Local energies for Rydberg atoms with blockade on an open chain of four sites

The bonds ⟨ij⟩ are 1–2, 2–3, 3–4. Each atom is 0 or 1 (excited, at energy δ), and bonded atoms are never both excited. Each allowed flip has amplitude −g. Enclose the lowest eigenvalue E₀ for
  (a) g = 1; δ = 4
  (b) g = 1 on sites 1, 4 and 2 elsewhere; δ = −4 on sites 1, 4 and −1 elsewhere
  (c) g = 1; δ = 1

Bounds are rounded outwards (lower ones down, upper ones up). Percentages come from the rounded numbers as printed.

(a) No off-diagonal element is positive, so by Perron–Frobenius some ground state is nonnegative and has every symmetry. Up to the site permutation (1 4)(2 3), the amplitudes (with their weights) are ψ₁ on 0000 (1), ψ₂ on 1000 (2), ψ₃ on 0100 (2), ψ₄ on 1010 (2), ψ₅ on 1001 (1). The weight w counts the configurations that share an amplitude. H is symmetric for the squared norm Σ wψ², and ⟨H⟩ = Σ wψ(Hψ)/Σ wψ². On the amplitudes, H acts as
  (Hψ)₁ = −2ψ₂ − 2ψ₃
  (Hψ)₂ = −ψ₁ + 4ψ₂ − ψ₄ − ψ₅
  (Hψ)₃ = −ψ₁ + 4ψ₃ − ψ₄
  (Hψ)₄ = −ψ₂ − ψ₃ + 8ψ₄
  (Hψ)₅ = −2ψ₂ + 8ψ₅
The row sums are −4, 1, 2, 6, 6, so E₀ ≥ −4 (Gershgorin).

For any positive ψ, the lowest level is a weighted average of the entry-by-entry ratios Hψ/ψ, as the overlap of ψ with that nonnegative ground state shows. So the least ratio is a lower bound (Barta), while ⟨H⟩ is an upper bound. ψ = (3, 1, 1, 1, 1) gives Hψ = (−4, −1, 0, 6, 6), with ratios of about −1.33, −1, 0, 6, 6. The least gives E₀ ≥ −4/3 ≥ −1.3334, and ⟨H⟩ = (−12 − 2 + 12 + 6)/(9 + 2 + 2 + 2 + 1) = 1/4 = 0.25.

ψ = (17, 4, 4, 1, 1) gives Hψ = (−16, −3, −2, 0, 0), with ratios of about −0.94, −0.75, −0.5, 0, 0. The least gives E₀ ≥ −16/17 ≥ −0.9412, and ⟨H⟩ = (−272 − 24 − 16)/(289 + 32 + 32 + 2 + 1) = −78/89 ≤ −0.8764.

ψ = (79, 18, 17, 4, 5) gives Hψ = (−70, −16, −15, −3, 4), with ratios of about −0.89, −0.89, −0.88, −0.75, 0.8. The least gives E₀ ≥ −8/9 ≥ −0.8889, and ⟨H⟩ = (−5530 − 576 − 510 − 24 + 20)/(6241 + 648 + 578 + 32 + 25) = −1655/1881 ≤ −0.8798.

Hence −0.8889 ≤ E₀ ≤ −0.8798, a gap of 1.0% of the trial energy's depth below the best unsymmetrized configuration (at 0). Numerically (uncertified) E₀ ≈ −0.88096, so the lower bound has 87% of the slack.

(b) Now
  (Hψ)₁ = −2ψ₂ − 4ψ₃
  (Hψ)₂ = −ψ₁ − 4ψ₂ − 2ψ₄ − ψ₅
  (Hψ)₃ = −2ψ₁ − ψ₃ − ψ₄
  (Hψ)₄ = −2ψ₂ − ψ₃ − 5ψ₄
  (Hψ)₅ = −2ψ₂ − 8ψ₅
The row sums are −6, −8, −4, −8, −10, so E₀ ≥ −10.

ψ = (1, 1, 1, 1, 2) gives Hψ = (−6, −9, −4, −8, −18), with ratios −6, −9, −4, −8, −9. The least gives E₀ ≥ −9, and ⟨H⟩ = (−6 − 18 − 8 − 16 − 36)/(1 + 2 + 2 + 2 + 4) = −84/11 ≤ −7.6363.

ψ = (2, 5, 1, 3, 15) gives Hψ = (−14, −43, −8, −26, −130), with ratios of about −7, −8.6, −8, −8.67, −8.67. The least gives E₀ ≥ −26/3 ≥ −8.6667, and ⟨H⟩ = (−28 − 430 − 16 − 156 − 1950)/(4 + 50 + 2 + 18 + 225) = −2580/299 ≤ −8.6287.

ψ = (9, 28, 5, 17, 87) gives Hψ = (−76, −242, −40, −146, −752), with ratios of about −8.44, −8.64, −8, −8.59, −8.64. The least gives E₀ ≥ −752/87 ≥ −8.6437, and ⟨H⟩ = (−684 − 13552 − 400 − 4964 − 65424)/(81 + 1568 + 50 + 578 + 7569) ≤ −8.6353.

Hence −8.6437 ≤ E₀ ≤ −8.6353, a gap of 1.3% of the trial energy's depth below the best unsymmetrized configuration (at −8). Numerically E₀ ≈ −8.63598, so the lower bound has 92% of the slack.

(c) Now
  (Hψ)₁ = −2ψ₂ − 2ψ₃
  (Hψ)₂ = −ψ₁ + ψ₂ − ψ₄ − ψ₅
  (Hψ)₃ = −ψ₁ + ψ₃ − ψ₄
  (Hψ)₄ = −ψ₂ − ψ₃ + 2ψ₄
  (Hψ)₅ = −2ψ₂ + 2ψ₅
The row sums are −4, −2, −1, 0, 0, so E₀ ≥ −4.

ψ = (4, 2, 2, 1, 1) gives Hψ = (−8, −4, −3, −2, −2), with ratios −2, −2, −1.5, −2, −2. The least gives E₀ ≥ −2, and ⟨H⟩ = (−32 − 16 − 12 − 4 − 2)/(16 + 8 + 8 + 2 + 1) = −66/35 ≤ −1.8857.

ψ = (86, 45, 37, 21, 24) gives Hψ = (−164, −86, −70, −40, −42), with ratios of about −1.91, −1.91, −1.89, −1.90, −1.75. The least gives E₀ ≥ −86/45 ≥ −1.9112, and ⟨H⟩ = (−14104 − 7740 − 5180 − 1680 − 1008)/(7396 + 4050 + 2738 + 882 + 576) = −4952/2607 ≤ −1.8995.

Hence −1.9112 ≤ E₀ ≤ −1.8995, a gap of 0.62% of the trial energy's depth below the best unsymmetrized configuration (at 0). Numerically E₀ ≈ −1.8997, so the lower bound has 98% of the slack.